Which excitation classes a density-matrix bound needs: HSiO⁺, (10e, 9o)

The model geometry is linear, with these bond lengths in Å: Si–O 1.50; Si–H 1.49. H is the Coulomb Hamiltonian of 10 electrons in the 9 natural orbitals of a ¹A₁ CASSCF/cc-pVDZ solution, with 6 inner orbitals (4 a₁, 1 b₁, 1 b₂) kept full. This finite model is defined by its integrals in double precision, and its lower bounds say nothing about the continuum.

Orbitals (C2v labels; main atomic weights; outer means beyond the valence shells):
1 (a₁): σ(Si–H); H 1s 42%, Si 3s 36%
2 (a₁): σ on O; O 2s 87%, Si 3p 10%
3 (a₁): σ(Si–O); O 2p 76%, Si 3s 11%
4 (b₁), 5 (b₂): π(Si–O); O 2p 78%, Si 3p 20%
6 (b₁), 7 (b₂): π*(Si–O); Si 3p 57%, O 2p 18%, non-valence 25%
8 (a₁): σ*(Si–O); Si 3s 34%, O 2p 17%, Si 3p 11%, non-valence 25%
9 (a₁): partly outer O sσ

The determinant Φ with occupations |222220000⟩ lies at −363.9921 hartree. E is H's lowest singlet eigenvalue, in millihartree (mEh) from there, and −E will be called the correlation energy. If operators are sorted by whether each index is filled or empty in Φ, which classes tighten the lower bound?

Energy bounds are rounded outwards (lower ones down, upper ones up). The gaps and percentages that follow come from the printed numbers.

⟨H⟩ is linear in the one- and two-electron density matrices (the moments), so its minimum under conditions that every state obeys is a lower bound, here certified in interval arithmetic. The minimizing moments are called the optimum. With annihilators a, occupations n = a†a and their total N, ⟨B†B⟩ ≥ 0 for any linear combination B of monomials aa (D), a†a† (Q) or a†a (G). For aaa (T1) or a†aa (T2), the three-electron terms cancel in ⟨B†B + BB†⟩ ≥ 0. The moments are spin-invariant, and obey the sum rules ⟨X(N − 10)⟩ = ⟨XS_z⟩ = 0 for X = 1 or a†a.

Full CI (1,436 ¹A₁ functions) gives a state Ψ with the leading weights |222220000⟩ 0.929, |222111100⟩ 0.012, |221121010⟩ 0.010, |221210110⟩ 0.010, |222022000⟩ 0.0091, |222200200⟩ 0.0091 and occupations 1.999, 1.988, 1.961, 1.951, 1.951, 0.050, 0.050, 0.040, 0.011. Ψ proves E ≤ −169.451 and is numerically exact, so a lower bound's gap to that is its own slack. DQG gives E ≥ −181.59 in 0.2 s, a gap of 12.139 mEh, or 7.2% of the correlation energy.

Write o for an annihilator on the filled orbitals 1, 2, 3, 4 and 5, and v for one on the empty 6, 7, 8 and 9. The column Φ has ⟨B†B⟩, or ⟨B†B + BB†⟩, in Φ for a monomial B on distinct spin orbitals. Moments are uncertified. Barring one class of monomials from the B of DQG gives:
class | monomials | Φ | E ≥ without it | factor on the gap
oo (D) | C(10,2) = 45 | 1 | −186.22 | ×1.38
ov (D) | 10×8 = 80 | 0 | −182.13 | ×1.04
vv (D) | C(8,2) = 28 | 0 | −186.29 | ×1.39
o†o† (Q) | C(10,2) = 45 | 0 | −194.3 | ×2.05
o†v† (Q) | 10×8 = 80 | 0 | −184.96 | ×1.28
v†v† (Q) | C(8,2) = 28 | 1 | −192.7 | ×1.92
o†o (G) | 10×10 = 100 | 0 | −228.5 | ×4.86
o†v (G) | 10×8 = 80 | 0 | −1244 | ×88.5
v†o (G) | 8×10 = 80 | 1 | −1232 | ×87.5
v†v (G) | 8×8 = 64 | 0 | −196.0 | ×2.19

Without vv, the optimum violates D, for example on orbitals 4 [π(Si–O)] and 6 [π*(Si–O)]. Take B₁ = a₄↓a₄↑ and B₂ = a₆↓a₆↑.
rounded mean of | Ψ | optimum
B₁†B₁ = n₄↑n₄↓ | 0.9620 | 0.9613
B₂†B₂ = n₆↑n₆↓ | 0.0114 | 0.0089
B₁†B₂ = a†₄↑a†₄↓a₆↓a₆↑ | −0.0982 | −0.1059
In the last column the cross term's size exceeds the Cauchy–Schwarz limit √(0.9613×0.0089) = 0.0925. For B = B₁ + 7B₂, ⟨B†B⟩ = 0.9613 + 49×0.0089 − 14×0.1059 = −0.0852, against 0.1458 in Ψ.

Without o†o†, the optimum violates Q, for example on orbitals 4 [π(Si–O)] and 6 [π*(Si–O)]. Take B₁ = a†₆↑a†₆↓ and B₂ = a†₄↑a†₄↓.
rounded mean of | Ψ | optimum
B₁†B₁ = (1−n₆↑)(1−n₆↓) = 1 − n₆↑ − n₆↓ + n₆↑n₆↓ | 0.962 | 0.960
B₂†B₂ = (1−n₄↑)(1−n₄↓) = 1 − n₄↑ − n₄↓ + n₄↑n₄↓ | 0.011 | 0.006
B₁†B₂ = a₆↓a₆↑a†₄↑a†₄↓ = a†₄↑a†₄↓a₆↓a₆↑ | −0.098 | −0.112
In the last column the cross term's size exceeds the Cauchy–Schwarz limit √(0.960×0.006) = 0.076. For B = B₁ + 6B₂, ⟨B†B⟩ = 0.960 + 36×0.006 − 12×0.112 = −0.168, against 0.182 in Ψ.

Without o†v, the optimum violates G, for example on orbitals 4, 5 [π(Si–O)] and 6, 7 [π*(Si–O)]. Take B₁ = a†₇↑a₅↑, B₂ = a†₇↓a₅↓ and B₃ = a†₄↑a₆↑.
rounded mean of | Ψ | optimum
B₁†B₁ = n₅↑(1−n₇↑) = n₅↑ − n₅↑n₇↑ | 0.973 | 0.851
B₂†B₂ = n₅↓(1−n₇↓) = n₅↓ − n₅↓n₇↓ | 0.973 | 0.851
B₃†B₃ = (1−n₄↑)n₆↑ = n₆↑ − n₄↑n₆↑ | 0.023 | 0.147
B₁†B₂ = a†₅↑a₇↑a†₇↓a₅↓ = −a†₅↑a†₇↓a₇↑a₅↓ | 0.011 | 0.001
B₁†B₃ = a†₅↑a₇↑a†₄↑a₆↑ = a†₄↑a†₅↑a₇↑a₆↑ | 0.043 | 0.352
B₂†B₃ = a†₅↓a₇↓a†₄↑a₆↑ = a†₄↑a†₅↓a₇↓a₆↑ | 0.066 | 0.352
For B = B₁ + B₂ − 2B₃, the last column gives ⟨B†B⟩ = 0.851 + 0.851 + 4×0.147 + 2×0.001 − 4×0.352 − 4×0.352 = −0.524, against 1.624 in Ψ.

Now add one three-index class to DQG. An eigenvalue is the least value of a condition's mean square over B with coefficients of norm 1, here at the DQG optimum (– if above −10⁻⁵).
class | monomials | Φ | eigenvalue | E ≥ | gap closed
ooo (T1) | C(10,3) = 120 | 1 | – | −181.59 | 0%
oov (T1) | C(10,2)×8 = 360 | 0 | −0.0019 | −180.63 | 7.9%
ovv (T1) | 10×C(8,2) = 280 | 0 | −0.0022 | −180.72 | 7.2%
vvv (T1) | C(8,3) = 56 | 1 | – | −181.59 | 0%
o†oo (T2) | 10×C(10,2) = 450 | 0 | −0.00037 | −181.57 | 0.2%
o†ov (T2) | 10×10×8 = 800 | 0 | −0.0027 | −179.49 | 17%
o†vv (T2) | 10×C(8,2) = 280 | 1 | – | −181.59 | 0%
v†oo (T2) | 8×C(10,2) = 360 | 1 | – | −181.59 | 0%
v†ov (T2) | 8×10×8 = 640 | 0 | −0.0027 | −180.56 | 8.5%
v†vv (T2) | 8×C(8,2) = 224 | 0 | – | −181.59 | 0%

Within o†ov, the DQG optimum violates T2, for example on orbitals 2 [σ on O], 4 [π(Si–O)], 6 [π*(Si–O)] and 9 [partly outer O sσ]. Take B₁ = a†₂↓a₉↑a₄↑ and B₂ = a†₂↓a₆↑a₂↑ (braces are anticommutators).
rounded mean of | Ψ | DQG
{B₁†, B₁} = (1−n₂↓)n₄↑n₉↑ + n₂↓(1−n₄↑)(1−n₉↑) = n₂↓ − n₂↓n₄↑ − n₂↓n₉↑ + n₄↑n₉↑ | 0.0235 | 0.0246
{B₂†, B₂} = n₂↑(1−n₂↓)n₆↑ + (1−n₂↑)n₂↓(1−n₆↑) | 0.0047 | 0.0029
{B₁†, B₂} = [(1−n₂↓) + n₂↓]a†₄↑a†₉↑a₆↑a₂↑ = a†₄↑a†₉↑a₆↑a₂↑ | 0.0085 | 0.0096
In the last column the cross term's size exceeds the Cauchy–Schwarz limit √(0.0246×0.0029) = 0.0084. For B = B₁ − 2B₂, ⟨B†B + BB†⟩ = 0.0246 + 4×0.0029 − 4×0.0096 = −0.0022, against 0.0083 in Ψ. Alone, this 2×2 block gives E ≥ −181.55, closing 0.3% of the gap.

Two classes in the same B also bring their cross terms. The best six of the 21 pairs within T1 or T2:
pair | their separate shares | E ≥ | gap closed
o†oo with v†ov | 0.2% and 8.5% | −176.96 | 38%
o†ov with v†vv | 17% and 0% | −177.06 | 37%
o†ov with v†oo | 17% and 0% | −177.29 | 35%
o†ov with v†ov | 17% and 8.5% | −178.59 | 25%
o†vv with v†ov | 0% and 8.5% | −178.82 | 23%
ooo with ovv | 0% and 7.2% | −178.85 | 23%

Across o†oo and v†ov, the DQG optimum violates T2, for example on orbitals 2 [σ on O], 4 [π(Si–O)], 6 [π*(Si–O)] and 9 [partly outer O sσ]. Take B₁ = a†₉↓a₆↑a₂↑ and B₂ = a†₂↓a₄↑a₂↑.
rounded mean of | Ψ | DQG
{B₁†, B₁} = n₂↑n₆↑(1−n₉↓) + (1−n₂↑)(1−n₆↑)n₉↓ = n₉↓ + n₂↑n₆↑ − n₂↑n₉↓ − n₆↑n₉↓ | 0.0236 | 0.0240
{B₂†, B₂} = n₂↑(1−n₂↓)n₄↑ + (1−n₂↑)n₂↓(1−n₄↑) | 0.0033 | 0.0009
{B₁†, B₂} = [n₂↑ + (1−n₂↑)]a†₂↓a†₆↑a₉↓a₄↑ = a†₂↓a†₆↑a₉↓a₄↑ | 0.0060 | 0.0064
In the last column the cross term's size exceeds the Cauchy–Schwarz limit √(0.0240×0.0009) = 0.0046. For B = B₁ − 3B₂, ⟨B†B + BB†⟩ = 0.0240 + 9×0.0009 − 6×0.0064 = −0.0063, against 0.0173 in Ψ. Alone, this 2×2 block gives E ≥ −181.52, closing 0.6% of the gap.

Across o†ov and v†vv, the DQG optimum violates T2, for example on orbitals 4 [π(Si–O)], 6, 7 [π*(Si–O)], 8 [σ*(Si–O)] and 9 [partly outer O sσ]. Take B₁ = a†₇↓a₇↑a₆↑, B₂ = a†₈↓a₈↑a₆↑, B₃ = a†₄↓a₆↑a₄↑ and B₄ = a†₉↓a₉↑a₆↑.
rounded mean of | Ψ | DQG
{B₁†, B₁} = n₆↑n₇↑(1−n₇↓) + (1−n₆↑)(1−n₇↑)n₇↓ = n₇↓ + n₆↑n₇↑ − n₆↑n₇↓ − n₇↑n₇↓ | 0.01049 | 0.01037
{B₂†, B₂} = n₆↑n₈↑(1−n₈↓) + (1−n₆↑)(1−n₈↑)n₈↓ | 0.00955 | 0.01030
{B₃†, B₃} = n₄↑(1−n₄↓)n₆↑ + (1−n₄↑)n₄↓(1−n₆↑) | 0.00278 | 0.00430
{B₄†, B₄} = n₆↑n₉↑(1−n₉↓) + (1−n₆↑)(1−n₉↑)n₉↓ | 0.00319 | 0.00209
{B₁†, B₂} = [n₆↑ + (1−n₆↑)]a†₇↑a†₈↓a₈↑a₇↓ = a†₇↑a†₈↓a₈↑a₇↓ | −0.00284 | −0.00445
{B₁†, B₃} = −[n₆↑ + (1−n₆↑)]a†₄↓a†₇↑a₇↓a₄↑ = −a†₄↓a†₇↑a₇↓a₄↑ | −0.00189 | −0.00344
{B₁†, B₄} = [n₆↑ + (1−n₆↑)]a†₇↑a†₉↓a₉↑a₇↓ = a†₇↑a†₉↓a₉↑a₇↓ | −0.00093 | −0.00173
{B₂†, B₃} = −[n₆↑ + (1−n₆↑)]a†₄↓a†₈↑a₈↓a₄↑ = −a†₄↓a†₈↑a₈↓a₄↑ | −0.00158 | −0.00238
{B₂†, B₄} = [n₆↑ + (1−n₆↑)]a†₈↑a†₉↓a₉↑a₈↓ = a†₈↑a†₉↓a₉↑a₈↓ | −0.00081 | −0.00095
{B₃†, B₄} = −[n₆↑ + (1−n₆↑)]a†₄↑a†₉↓a₉↑a₄↓ = −a†₄↑a†₉↓a₉↑a₄↓ | −0.00044 | −0.00101
For B = B₁ + B₂ + 2B₃ + 2B₄, the last column gives ⟨B†B + BB†⟩ = 0.01037 + 0.01030 + 4×0.00430 + 4×0.00209 − 2×0.00445 − 4×0.00344 − 4×0.00173 − 4×0.00238 − 4×0.00095 − 8×0.00101 = −0.00475, against 0.01388 in Ψ. Alone, this 4×4 block gains next to nothing.

From the best pair, classes are added according to the eigenvalue that they expose at the last optimum.
added | eigenvalue | spin-adapted operators | E ≥ | gap over −E | DQG gap closed | seconds
o†oo, v†ov | −0.0036 | 415 | −176.96 | 4.4% | 38% | 0.6
o†vv | −0.0023 | 525 | −173.85 | 2.6% | 64% | 0.7
o†ov | −0.0015 | 825 | −171.57 | 1.3% | 83% | 1.8
v†vv | −0.00055 | 913 | −170.940 | 0.88% | 88% | 2.5
v†oo | −0.00023 | 1053 | −170.345 | 0.53% | 93% | 3.1
ooo, oov, ovv, vvv | not calculated | 1377 | −170.345 | 0.53% | 93% | 3.6

With 30% of the operators, o†oo and v†ov bring 41% of what all of T1 and T2 bring.